Ground state of 11 particles with the Yukawa repulsion exp(−r)/r on a sphere under gravity

11 identical classical particles lie on the sphere ρ² + z² = 1, each with the energy U = 2(1 + z) (ρ is the distance from the z axis). Each of the 55 pairs adds v = exp(−r)/r, with r the straight-line distance. Enclose the lowest energy E₀ over all configurations.

Bounds, including the cost of any other n, are rounded outwards (lower ones down, upper ones up). Gaps come from the printed bounds.

The tangent in r² at r = 1.48 gives v ≥ 0.34453 − 0.087073r² (rounded outwards). All points lie in a ball of squared radius 1, so Σ_pairs r² ≤ 121, while U ≥ 0, and E₀ ≥ 8.4.

The best of 600 numerical descents (point group C5v), with its particles grouped by place on the meridian, and with distances and energies from the unrounded positions:
particles | ρ | z | azimuths φ (°) | nearest r | ΣU | Σv within
5 | 0.999 | −0.032 | 0 72 144 216 288 | 0.887 | 9.67551 | 1.70718
5 | 0.723 | −0.691 | 36 108 180 252 324 | 0.786 | 3.08899 | 3.43589
1 | 0 | −1 | – | 0.786 | 0 | 0
Pairs between rows add 6.44513 (1 with 2), 0.89429 (1 with 3), 2.89862 (2 with 3). The total, verified and rounded up, gives E₀ ≤ 28.1457.

Let K(x, x′) = Σ_m K_m(s, s′) cos m(φ − φ′), s being the place on the meridian. If each K_m is a positive semidefinite form in a few functions of s, then Σ_ij K, with i = j included, is a sum of squares. Subtracting it and sharing the one-body terms among the pairs gives E₀ ≥ 55 min [v − 2K(x, x′) + W(x) + W(x′)] with W = [U − K(x, x)]/10. With functions adapted to the trial configuration above, a semidefinite program picks K at sampled positions, and the minimum is then bounded rigorously on small cells that cover all positions. Its dual, the relaxed optimum, is a pair distribution that no configuration need have. The table gives its (uncertified) particle count and mean z in zones cut midway between the rows above. Gaps are relative to 11a|v′(a)| = 11.4, with a = 0.786 the median nearest distance.
functions for m = 0, 1, … | relaxed optimum | lower bound | gap | seconds
4 1 1 | 2.86 at 0.11, 8.11 at −0.77, 0.03 at −0.99 | 23.34 | 42% | 4.7
5 2 2 1 | 5.54 at −0.12, 4.46 at −0.8, 1 at −0.95 | 26.41 | 15% | 4.5
7 4 3 2 1 1 | 5.21 at −0.12, 5.18 at −0.7, 0.61 at −0.97 | 27.882 | 2.3% | 5.7
9 7 5 4 3 3 1 1 | 5.08 at −0.05, 4.95 at −0.69, 0.97 at −1 | 28.1385 | 0.063% | 6.1
12 10 8 7 6 5 4 4 2 1 1 | 5 at −0.03, 5 at −0.69, 1 at −1 | 28.1389 | 0.060% | 6.8

A harmonic costs nothing on a thin ring where its own sum vanishes. On the trial's first row of 5, the unrounded angles give Σ_ij cos m(φ − φ′) = 0, 0, 0, 0, 25, 0, 0, 0, 0, 25 for m = 1 to 10. Most of the best kernel's gap of 0.0068 is lost in passing from sampled positions to whole cells.

The number n of particles with z > cos(7π/8) ≈ −0.924 is 10 in the trial and 10 in the best kernel's relaxed optimum. Once n is fixed, pairs with two, one or no particles there can have separate minima. For n = 10 a new kernel gives 45 × 0.5116372 + 10 × 0.5116461 ≥ 28.1401. One more kernel is made for n = 0 to 9 together and one for n = 11 (17 s in all), and each n takes the best bound from any kernel, the earlier ones included:
n | E, at least
0 to 7 | 28.2682
8 | 28.2203
9 | 28.1694
10 | 28.1401
11 | 28.1567
Every ground state thus has n = 10, and any other n costs at least 0.011 more. In all, 28.1401 ≤ E₀ ≤ 28.1457, a gap of 0.049% against the tangent's 173%.